A strict-correlation bound on the ground state of five electrons hopping on 6 sites of a body-centred cubic lattice

A finite lattice model has five spin-½ electrons, at most two per site. With coordinates in units of 1/√3, the sites are A (2,0,0), B (2,2,0), C (1,1,1), D (3,3,1), E (0,2,2), F (1,3,3). The Coulomb pair energy 120/r is rounded to w = 120, 104, 73, 63, 60, 48 at squared distances r² = 1, 4/3, 8/3, 11/3, 4, 19/3. A pair on one site has w = 180. A trap 36r² around C gives the rounded site energies v = A 36, B 36, C 0, D 96, E 36, F 96. With n_i counting the particles on site i, the Hamiltonian is Ĥ = T + Σ v_i n_i + W, where W is the total repulsion and T hops with amplitude −t = −5 along the bonds AC, BC, BD, CE, EF. E₀ is its lowest eigenvalue.

Bounds are rounded outwards (lower ones down, upper ones up). Gaps come from the printed numbers.

The pair energies are
    A   B   C   D   E   F
A 180 104 120  63  60  48
B     180 120 120  73  63
C         180  73 120  73
D             180  63  73
E                 180 120
F                     180

Upper bounds. Without hopping, the best configuration (list of occupied sites) is ACDEF, with repulsion 120 + 63 + 60 + 48 + 73 + 120 + 73 + 63 + 73 + 120 = 813 and site energy 264, so E₀ ≤ 1077. A trial vector from diagonalizing 300 states of least |S_z| gives E₀ ≤ 1065.68, with ⟨n⟩ = A 1.44, B 0.08, C 0.52, D 0.97, E 1.05, F 0.94. Gaps are relative to the 11.32 that hopping gains.

Lower bounds. For any potential u, Ĥ = (T + Σ (v_i + u_i) n_i) + (W − Σ u_i n_i). The first part describes free fermions, and is at least the sum of its lowest filled levels, which are rounded down here. The second is classical, and is at least its minimum over the 126 configurations.
1. Take u = 0. The filled levels sum to −2·1.99 + 2·35.58 + 35.84 = 103.02. The classical minimum is 778, at AADEF. So E₀ ≥ 881.02 (gap 1631%).
2. Take u = −v, which leaves bare hopping. The filled levels sum to −2·9.66 − 2·5.00 − 2.59 = −31.91. The classical minimum is 813 + 264 = 1077, at ACDEF. So E₀ ≥ 1045.09 (gap 182%).
3. Take the mean field of the trial occupations, Σ_{j≠i} w_ij ⟨n_j⟩ + 90⟨n_i⟩, rounded and shifted: u = (10, 112, 135, 0, 63, 34). The filled levels sum to 2·45.71 + 2·95.51 + 97.56 = 380.00. The classical minimum is 901 − 354 = 547, at ABCEF. So E₀ ≥ 927.00 (gap 1225%).
4. Maximize over u, which is Kohn–Sham theory with the strictly correlated functional, and round: u = (60, 74, 100, 0, 60, 0). The filled levels sum to 2·88.70 + 2·93.05 + 94.58 = 458.08. The classical minimum is 787 − 194 = 593, at ABDEF (tied with ACDEF). So E₀ ≥ 1051.08 (gap 129%).

Before u is rounded, mixtures of the free ground states and of the classical minima share one density, A 1.00, B 0.20, C 0.80, D 1.00, E 1.00, F 1.00 (uncertified). The determinant of the filled levels is itself a trial state, with energy at most 1120.3, which is worse than not hopping at all. The gap of 14.60 has two sources: the trial vector lies 9.51 above step 4's sum of levels and 5.09 above its classical minimum. Eight of the vector's likeliest configurations are
configuration | repulsion W | Σu | W − Σu above its minimum | probability
ACDEF | 813 | 220 | 0 | 0.475
AADEF | 778 | 180 | 5 | 0.374
AADEE | 852 | 240 | 19 | 0.044
ABDEF | 787 | 194 | 0 | 0.040
AABEF | 860 | 254 | 13 | 0.015
ABCEF | 901 | 294 | 14 | 0.015
ACDEE | 922 | 280 | 49 | 0.013
ACDFF | 824 | 160 | 71 | 0.0042

Changing the hopping, with u optimized anew and each gap relative to that hopping's gain:
t | E₀ ≥, with u = 0 | E₀ ≥, best u | E₀ ≤ | gap
2 | 885.1 | 1067.33 | 1073.77 | 199%
5 | 881.0 | 1051.08 | 1065.68 | 129%
8 | 873.9 | 1034.23 | 1055.33 | 97%
20 | 828.1 | 965.06 | 1001.41 | 48%
80 | 487.9 | 599.42 | 652.49 | 13%
200 | −264.2 | −154.72 | −100.64 | 4.6%